Shooting with a truncated series for a quadratic-plus-quartic potential in three dimensions

(a) A particle in three dimensions has H = −∇² + V with V = r⁴/20 + r² (ħ²/2m = 1). E₀ is its lowest energy. Enclose E₀ with a few terms of a Taylor series.
(b) E₀ is its lowest energy with angular momentum ℓ = 1. The rest is as in (a).
(c) E₀ is its lowest energy with angular momentum ℓ = 3. The rest is as in (a).

(a) The ground state has no node, so work among radial states. Here ∇²ψ = ψ″ + 2ψ′/r, with weight r².

Solve (H − E)Pφ = 0 by a series P = Σcₙrⁿ with c₀ = 1, and cut it off, leaving (H − E)Pφ = Rφ. If P > 0 and R ≥ 0, Barta's inequality gives E₀ ≥ E. If R ≤ 0 up to a first zero of P, then Pφ cut off there is a trial state, and E₀ ≤ E.

With E = 3 and φ = e^(−r²/2), n(n + 1)cₙ = (2n − 4)cₙ₋₂ + (1/20)cₙ₋₆. So c₂ = 0/6 = 0 and c₄ = 0/20 = 0. Stopping there,
  P = 1 > 0
  R = r⁴/20 ≥ 0
so E₀ ≥ 3.

With E = 13/4 and φ = e^(−r²/2), n(n + 1)cₙ = (2n − 17/4)cₙ₋₂ + (1/20)cₙ₋₆. So c₂ = (−1/4)/6 = −1/24 and c₄ = (−5/32)/20 = −1/128. Stopping there,
  P(4) = 1 − 2/3 − 2 < 0
  −R = r⁸/2560 + r⁶/480 + 27r⁴/2560 ≥ 0 up to r = 4
so E₀ ≤ 13/4 = 3.25.

So 3.000 ≤ E₀ ≤ 3.250, a gap of 7.9% of the zero-point energy. Numerically (uncertified) E₀ ≈ 3.1672. On the same scale the lower bound misses it by 5.3%, and the upper by 2.6%.

(b) Writing ψ = rYf(r), with Y a spherical harmonic, makes f a radial function in 5 dimensions, with ∇²f = f″ + 4f′/r and weight r⁴.

With E = 26/5 and φ = e^(−3r²/4), n(n + 3)cₙ = (3n − 37/10)cₙ₋₂ − (5/4)cₙ₋₄ + (1/20)cₙ₋₆. So c₂ = (23/10)/10 = 23/100 and c₄ = (1909/1000 − 5/4)/28 = 659/28000. Stopping there,
  P = 659r⁴/28000 + 23r²/100 + 1 > 0
  R = 659r⁸/560000 − 2007r⁶/112000 + 27737r⁴/280000 = (659/560000)r⁴(r² − 9)² + 261r⁶/80000 + 419r⁴/112000 ≥ 0
so E₀ ≥ 26/5 = 5.2.

With E = 11/2 and φ = e^(−r²/2), n(n + 3)cₙ = (2n − 9/2)cₙ₋₂ + (1/20)cₙ₋₆. So c₂ = (−1/2)/10 = −1/20, c₄ = (−7/40)/28 = −1/160 and c₆ = (−3/64 + 1/20)/54 = 1/17280. Stopping there,
  P(4) = 1 − 4/5 − 8/5 + 32/135 < 0
  −R = −r¹⁰/345600 + r⁸/3200 + 317r⁶/172800 = r⁸(1/3200 − r²/345600) + 317r⁶/172800 ≥ 0 up to r = 4
so E₀ ≤ 11/2 = 5.5.

So 5.20 ≤ E₀ ≤ 5.50, a gap of 5.6% of the height above the bottom of the well. Numerically (uncertified) E₀ ≈ 5.377. On the same scale the lower bound misses it by 3.3%, and the upper by 2.3%.

(c) Writing ψ = r³Yf(r), with Y a spherical harmonic, makes f a radial function in 9 dimensions, with ∇²f = f″ + 8f′/r and weight r⁸.

With E = 99/10 and φ = e^(−3r²/4), n(n + 7)cₙ = (3n − 12/5)cₙ₋₂ − (5/4)cₙ₋₄ + (1/20)cₙ₋₆. So c₂ = (18/5)/18 = 1/5 and c₄ = (48/25 − 5/4)/44 = 67/4400. Stopping there,
  P = 67r⁴/4400 + r²/5 + 1 > 0
  R = 67r⁸/88000 − 159r⁶/17600 + 413r⁴/11000 = (67/88000)r⁴(r² − 7)² + 13r⁶/8000 + 21r⁴/88000 ≥ 0
so E₀ ≥ 99/10 = 9.9.

With E = 11 and φ = e^(−r²/2), n(n + 7)cₙ = (2n − 6)cₙ₋₂ + (1/20)cₙ₋₆. So c₂ = (−2)/18 = −1/9, c₄ = (−2/9)/44 = −1/198 and c₆ = (−1/33 + 1/20)/78 = 1/3960. Stopping there,
  P(4) = 1 − 16/9 − 128/99 + 512/495 < 0
  −R = −r¹⁰/79200 + r⁸/3960 + r⁶/330 = r⁸(1/3960 − r²/79200) + r⁶/330 ≥ 0 up to r = 4
so E₀ ≤ 11.

So 9.90 ≤ E₀ ≤ 11.00, a gap of 11% of the height above the bottom of the well. Numerically (uncertified) E₀ ≈ 10.004. On the same scale the lower bound misses it by 1.0%, and the upper by 10%.